Ising chain of five spins with a mode that stretches one bond and shortens another

With Pauli matrices X, Y, Z, and no cut-off on the quanta, whose energy is the unit,
H = h + a†a + gV(a + a†), g = 0.8,
h = X₁ + X₂ + X₃ + X₄ + X₅ + Z₁Z₂ + Z₂Z₃ + Z₃Z₄ + Z₄Z₅,
V = −Z₁Z₂ + Z₂Z₃.
Enclose the lowest energy E.

Bounds are rounded outwards (lower ones down, upper ones up). Gaps come from the printed numbers.

h has the lowest level −6.0267. With |A|² = A†A, dropping |a + gV|² leaves h − 0.64V² ≥ −7.357, where
V² = 2 − 2Z₁Z₃.
The bound ignores the commutators
C = [h, V] = 2i(Y₁Z₂ + Z₁Y₂ − Y₂Z₃ − Z₂Y₃),
D = [V, C] = −4(X₁ + X₃) − 8X₂ + 8Z₁X₂Z₃,
C†C = 16 + 8(X₁X₂ − Y₁Y₃ − Z₁Z₃ + X₂X₃).

Eigenstates have ⟨[H, Va]⟩ = ⟨(C − V)a − gV²⟩ = 0. Adding cg times this and its adjoint turns the square into |a + g(1 − c)V − gcC|², and leaves h − g²[(1 + c²)V² − c(1 − c)D + c²C†C]. Its lowest level, a lower bound on E for any c, is at least −6.878 at c = 0.05, −6.575 at 0.1, −6.446 at 0.15, −6.797 at 0.2 and −7.547 at 0.25 (near the best of eleven values tried, 8 ms in all). For c = 0.15 the operator is
h − 0.6544V² + 0.0816D − 0.0144C†C = −1.5392 + 0.6736(X₁ + X₃) + 0.3472X₂ + X₄ + X₅ − 0.1152(X₁X₂ − Y₁Y₃ + X₂X₃) + Z₁Z₂ + Z₂Z₃ + Z₃Z₄ + Z₄Z₅ + 1.424Z₁Z₃ + 0.6528Z₁X₂Z₃.

The adiabatic bound works with the coordinate q = (a + a†)/2 instead. The zero-point energy of an oscillator of frequency κ gives a†a ≥ (1 − κ²)q² − (1 − κ)/2, and what is left can be minimized at each q. The lowest level of h + 1.6qV is concave in q, so it lies above its chords, and its slope is at most 3.2 in size. At q = −2, −1.75, …, 2 it is at least −9.566, −8.839, −8.141, −7.491, −6.924, −6.484, −6.201, −6.058, −6.027, −6.093, −6.266, −6.567, −7.004, −7.556, −8.19, −8.875, −9.593. With κ = 0.2 the worst piece is −4.796 − 2.208q + 0.96q² − 0.4, at q ≈ 1.150, so E ≥ −6.466. A finer and wider grid gives −6.457 at κ = 0.2, and a coherent state at q = 0.125 gives E ≤ −6.031.

Ritz gives −6.193 with 1 quantum, −6.254 with 2, −6.305 with 4 and −6.31829 with 8. From below, E ≥ x if every 32×32 pivot Fₙ = h + n − x − (n + 1)g²VFₙ₊₁⁻¹V is positive, where a completed square shows Fₙ ≥ n/2 for large n. With that and Ritz at 24 quanta, E is in [−6.3184278, −6.3184277] (60 ms). Relative to the shift from h's level (≈ 0.292) the gaps are 356% (square), 44% (commutator) and 47% (adiabatic).

uncertified means | h | V² | D | C†C
lowest level at c = 0 | −5.54 | 2.83 | 17.70 | 29.12
at c = 0.15 | −5.80 | 2.22 | 14.93 | 28.36
Ritz state, with ⟨a†a⟩ ≈ 0.43 | −5.44 | 2.18 | 11.12 | 27.83

As g varies, with the lower bounds on the left:
g | square | commutator (c) | adiabatic (κ) | E | coherent state
0.2 | −6.081 | −6.045 (0.15) | −6.050 (0.96) | [−6.037, −6.036] | −6.026
0.4 | −6.263 | −6.105 (0.15) | −6.106 (0.85) | [−6.070, −6.069] | −6.026
0.6 | −6.649 | −6.223 (0.15) | −6.207 (0.65) | [−6.140, −6.139] | −6.027
0.8 | −7.357 | −6.446 (0.15) | −6.457 (0.2) | [−6.319, −6.318] | −6.031
1.2 | −10.028 | −8.903 (0.05) | −9.217 (0.05) | [−8.744, −8.743] | −8.726
1.6 | −14.278 | −13.347 (0.03) | −13.599 (0) | [−13.102, −13.101] | −13.095